BHe⁶⁺ at a bond length of 4, 5dδ state: a lower bound for an excited state, by cutting at its nodes

An electron moves around two fixed nuclei on the z axis: A, of charge 5, at z = −2, and B, of charge 2, at z = 2. The boron nucleus is A, not B. The electron's distances are a from A and b from B. In atomic units, without the constant Coulomb energy between A and B,
  H = −∇²/2 + V, with V = −5/a − 2/b.
Use the prolate spheroidal coordinates λ = (a + b)/4 and μ = (a − b)/4, and let p = λ² − μ², so that λ ≥ 1, −1 ≤ μ ≤ 1 and V = 3μ/(2p) − 7λ/(2p). The eigenfunctions with angular momentum 2 about the axis can be taken to be (x + iy)² times a function of λ times a function of μ. E is the energy of the one with two nodes in λ and no nodes in μ, named here by its united-atom limit. Numerically, E ≈ −0.768496 (computed). The task is to prove E ≥ −0.77 without a basis set.

With the factor (x + iy)² taken out, 8p(H + 0.77) acts as the sum of
  L = −(λ² − 1)∂²/∂λ² − 6λ∂/∂λ + 6.16λ² − 28λ and
  M = −(1 − μ²)∂²/∂μ² + 6μ∂/∂μ + 12μ − 6.16μ².
Let F be L's eigenvalue with two nodes, and G be M's with no nodes. If −0.77 is replaced by a higher energy, F + G falls, because p > 0, and it vanishes at E. So the claim is that F + G ≥ 0. Numerically F ≈ 4.7428 and G ≈ −4.6670, so the two lower bounds can afford to lose 0.0758 between them.

To bound an eigenvalue with n nodes, cut the range at any n points. Vanishing there is n conditions, so by the min–max principle the eigenvalue is at least the lowest of the pieces' own lowest eigenvalues, for functions that vanish at the cuts. Nothing is lost if the cuts are at the true nodes. By Barta's inequality, a piece's lowest eigenvalue is at least the infimum of w = Lφ/φ, or Mφ/φ, for any smooth φ that is positive inside it. Take φ to be exp(−S) times a factor that vanishes at the cuts, with separate coefficients in S on each piece. Each round works on one variable, and first tries moving its cuts, if any are free to move. If there are none, or that wins back too little of the loss, it adds a term instead. The terms to try are drawn at random from a short list, with some constants sized from the computed mean of λ on its outermost piece. They are judged by the total over the pieces, since moving the cuts can share out a gain. Optimized values are only computed. The losses come from the printed numbers, as does the final percentage, which is rounded up.

A hydrogen-like 5d orbital with this energy has its radial nodes at r ≈ 1.75 and 3.89. At that distance from the axis in the midplane, λ = √(1 + 0.25r²), so first cut at λ = 1.3 and 2.2. With only λ in S, some piece has no bound (computed), so include ln(λ) too.
On 1 ≤ λ ≤ 1.3, with φ = (1.3 − λ) exp(−αλ − β ln(λ)),
  w = −β(λ² − 1)/λ² + 6β + (6α − 28)λ + 6.16λ² − 2β(λ² − 1)/(λ(1.3 − λ)) − 2α(λ² − 1)/(1.3 − λ) + 6λ/(1.3 − λ) − (β/λ + α)²(λ² − 1).
The best choice is α ≈ 7.14 and β ≈ −2.28, for which inf w ≈ 27.3.
On 1.3 ≤ λ ≤ 2.2, with φ = (2.2 − λ)(λ − 1.3) exp(−αλ − β ln(λ)),
  w = −β(λ² − 1)/λ² + 6β + (6α − 28)λ + 6.16λ² + 2β(3.5 − 2λ)(λ² − 1)/(λ(2.2 − λ)(λ − 1.3)) − (2 + 21λ − 14λ²)/((2.2 − λ)(λ − 1.3)) + 2α(3.5 − 2λ)(λ² − 1)/((2.2 − λ)(λ − 1.3)) − (β/λ + α)²(λ² − 1).
The best choice is α ≈ −1.25 and β ≈ 7.54, for which inf w ≈ −2.1.
On λ ≥ 2.2, with φ = (λ − 2.2) exp(−αλ − β ln(λ)),
  w = −β(λ² − 1)/λ² + 6β + (6α − 28)λ + 6.16λ² + 2β(λ² − 1)/(λ(λ − 2.2)) + 2α(λ² − 1)/(λ − 2.2) − 6λ/(λ − 2.2) − (β/λ + α)²(λ² − 1).
The best choice is α ≈ 2.477 and β ≈ −1.551, for which inf w ≈ −5.9.

μ needs no cut.
On −1 ≤ μ ≤ 1, with φ = exp(−αμ),
  w = −α²(1 − μ²) + (12 − 6α)μ − 6.16μ².
The best choice is α ≈ 2.00, for which inf w ≈ −6.16.

Round 1. The bounds lose 11 on F and 1.5 on G, so work on F. The lowest piece is λ ≥ 2.2. A piece's level rises as it shrinks, so adjust the cuts numerically, towards equal bounds. Rounded, the new cuts are at λ = 1.592 and 2.659, and inf w on the pieces is 4.22, 4.24 and 4.24.

Round 2. The bounds lose 0.52 on F and 1.5 on G, so work on G. The best S is about 2μ, for which w is −5.7, −4.5, −4.0, −4.3 and −5.4 at μ = −0.9, −0.5, 0, 0.4 and 0.8. Try another term in S:
  term | inf w
  1/(2 + μ) | −5.0388
  μ³ | −6.1600
  μ² | −4.7707
  ln(2 − μ) | −4.6678
  μ⁴ | −4.9447
Keep ln(2 − μ), so that S = αμ + β ln(2 − μ).

Round 3. The bounds lose 0.52 on F and 0.0008 on G, so work on F. An attempt to move the cuts gains little. The piece whose bound is furthest below its own computed level is λ ≥ 2.659, where the best S is about 2.4819λ − 2.3 ln(λ), for which w is 86.01, 4.79, 5.39, 13.24 and 29.91 at λ = 2.7, 3.3, 4.3, 6.8 and 11.8. Try another term in S:
  term | inf w on each piece
  1/λ | 4.33, 4.24, 5.47
  λ³ | 4.35, 4.24, 4.24
  1/(5 + λ) | 4.34, 4.24, 5.44
On the unbounded piece, λ² or λ³ would send w to −∞, so neither is ever used there, and the last entry in such a row is just the old bound.
Keep 1/λ, which has the highest total, so that S = αλ + β ln(λ) + γ/λ.

Round 4. The bounds lose 0.50 on F and 0.0008 on G, so work on F. The lowest piece is 1.592 ≤ λ ≤ 2.659. A piece's level rises as it shrinks, so adjust the cuts numerically, towards equal bounds. Rounded, the new cuts are at λ = 1.5833 and 2.6316, and inf w on the pieces is 4.707, 4.709 and 4.706.

The bounds are now about 4.7062 and −4.6678, whose sum is safely positive. So it is enough to prove F ≥ 4.69 and G ≥ −4.69. On each piece, try subsets of the terms, and keep the fewest that leave room for rounding. Round their coefficients one at a time, optimizing the rest again. With these rounded coefficients, each piece's inequality is one for a polynomial on an interval, and is proved by Bernstein subdivision:
  1 ≤ λ ≤ 1.5833: φ = (1.5833 − λ) exp(−S) with S = 5.03λ − 4.3 ln(λ) − 2/λ gives w ≥ 4.69
  1.5833 ≤ λ ≤ 2.6316: φ = (2.6316 − λ)(λ − 1.5833) exp(−S) with S = 2.466λ − 0.55 ln(λ) − 0.2/λ gives w ≥ 4.69
  λ ≥ 2.6316: φ = (λ − 2.6316) exp(−S) with S = 2.218λ + 0.85 ln(λ) + 8/λ gives w ≥ 4.69
  −1 ≤ μ ≤ 1: φ = exp(−S) with S = 2.53μ + 0.83 ln(2 − μ) gives w ≥ −4.69
Hence F + G ≥ 0, and E ≥ −0.77, which is within 0.20% of the computed E.